Certifying the spin gap of a C₁₂H₁₀ cation with one square and one heptagon in the Hubbard model

The neutral parent is C₁₂H₁₀, with the SMILES C=C1C=CC=C(C2=CC=C2)C=C1. Its 12 carbons, numbered in that order, have one π orbital each, and the 13 bonds are 1–2–…–10, 11–12, 2–12, 6–11 and 7–10. The Hamiltonian is H = −t Σ hᵢⱼ + U Σ nᵢ↑nᵢ↓, where hᵢⱼ = Σσ (c†ᵢσ cⱼσ + h.c.) hops along a bond. Here t = 1 and U = 2, so energies are in units of t.

For 11 π electrons in this finite lattice model, E(S) is the lowest energy with total spin S. Which spin lies lowest, and by how much?

Bounds are rounded outwards (lower ones down, upper ones up). Gaps and ratios come from the rounded numbers.

The Hückel levels are −2.316, −1.980, −1.437, −1.254, −0.344, 0 (twice), 0.563, 0.819, 1.695, 1.970 and 2.285, so 11 free electrons leave an open shell, with one in the two orbitals at 0. That level is spanned by |1⟩ − |3⟩ + |5⟩ − |7⟩ + |9⟩ and |8⟩ − |10⟩, which share no atom. The table has the first four of the six possible spins.

S | multiplets | free electrons | E(S) ≤ (Lanczos vector)
1/2 | 339,768 | −14.66 | −10.691
3/2 | 283,140 | −14.32 | −10.513
5/2 | 94,380 | −12.50 | −9.175
7/2 | 13,728 | −10.25 | −7.702

The trial states suggest Δ = E(3/2) − E(1/2) ≈ 0.178, but a positive lower bound on Δ needs a lower bound on E(3/2) above −10.691. We minimize ⟨H⟩ over moments for which ⟨A†B⟩ is a positive semidefinite matrix, and verify the dual solution in interval arithmetic. The sector enters as ⟨A†Z⟩ = 0 for Z = Σnᵢ − 11 and the total Sᶻ − S and S⁺, which annihilate a multiplet's top state. Moments are averaged over the symmetry (8↔10). Rung 0 draws A and B from 1, cᵢσ, nᵢ, nᵢ↑nᵢ↓, cᵢ↑cᵢ↓ and the spins Sᵢ, and each later rung adds a family, all together with adjoints, spin-rotated images and i ↔ j.

rung | added | moments | seconds | E(1/2) ≥ | E(3/2) ≥ | Δ ≥ | Δ ≤
0 | – | 758 and 758 | 1.4 | −14.663 | −14.318 | −3.627 | 4.150
1 | nᵢ↓cᵢ↑ on the 12 atoms | 1092 and 1092 | 2.3 | −11.487 | −11.036 | −0.345 | 0.974
2 | Sᶻᵢcⱼ↑ + S⁻ᵢcⱼ↓ on the 13 bonds | 2375 and 2375 | 16 | −11.069 | −10.760 | −0.069 | 0.556
3 | nᵢcⱼ↑ on the 13 bonds | 4358 and 4358 | 79 | −11.040 | −10.721 | −0.030 | 0.527

No rung proves Δ > 0: the last leaves 0.208 between the bounds on E(3/2), which is 1.2 times the expected gap. The differences of each rung's two lower bounds, 0.451, 0.309 and 0.319 from rung 1 on, are only estimates. At rung 1, a rotation-invariant mixture with only ⟨S²⟩ ≥ 15/4 has 580 moments and gives E(3/2) ≥ −11.534, a loss of 0.498. Keeping Sᶻ = 3/2 but dropping the condition on S⁺ gives −11.036, with no loss at these digits.

Some uncertified moments at rung 3, beside the symmetry-averaged trial states', are:

moment | S = 1/2, optimum | S = 1/2, trial | S = 3/2, optimum | S = 3/2, trial
⟨Sᶻ₁⟩ | 0.083 | 0.154 | 0.323 | 0.341
⟨Sᶻ₂⟩ | −0.004 | −0.020 | −0.013 | −0.028
⟨Sᶻ₃⟩ | 0.026 | 0.031 | 0.114 | 0.116
⟨Sᶻ₄⟩ | 0.006 | −0.003 | 0.015 | −0.004
⟨Sᶻ₅⟩ | 0.022 | 0.012 | 0.097 | 0.096
⟨Sᶻ₆⟩ | 0.008 | 0.016 | 0.030 | 0.013
⟨Sᶻ₇⟩ | 0.024 | −0.070 | 0.150 | 0.176
⟨Sᶻ₈⟩ | 0.146 | 0.229 | 0.251 | 0.259
⟨h₁₂⟩ | 1.216 | 1.226 | 1.053 | 1.055
⟨h₂₃⟩ | 1.010 | 1.011 | 1.032 | 1.051
⟨h₂,₁₂⟩ | 0.926 | 0.889 | 1.025 | 1.013
⟨h₃₄⟩ | 1.253 | 1.281 | 1.197 | 1.215
⟨h₄₅⟩ | 1.208 | 1.215 | 1.228 | 1.246
⟨h₅₆⟩ | 1.077 | 1.109 | 1.027 | 1.055
⟨h₆₇⟩ | 1.010 | 1.008 | 0.927 | 0.912
⟨h₆,₁₁⟩ | 0.961 | 0.926 | 1.054 | 1.060
electrons per orbital at −1.254 | 1.926 | 1.934 | 1.898 | 1.935
electrons per orbital at −0.344 | 1.513 | 1.602 | 1.012 | 0.983
electrons per orbital at 0.000 | 0.723 | 0.671 | 0.959 | 0.993
electrons per orbital at 0.563 | 0.127 | 0.090 | 0.163 | 0.063
electrons per orbital at 0.819 | 0.086 | 0.065 | 0.112 | 0.067

For other values of U the first rungs give these lower bounds on Δ.

U | E(1/2) ≤ | E(3/2) ≤ | difference | rung 1 | rung 2
1 | −12.461 | −12.242 | 0.219 | 0.061 | 0.138
4 | −8.266 | −8.012 | 0.254 | −1.023 | −0.363
8 | −5.826 | −5.549 | 0.277 | −1.659 | −0.696
16 | −4.130 | −3.954 | 0.176 | −1.956 | −0.869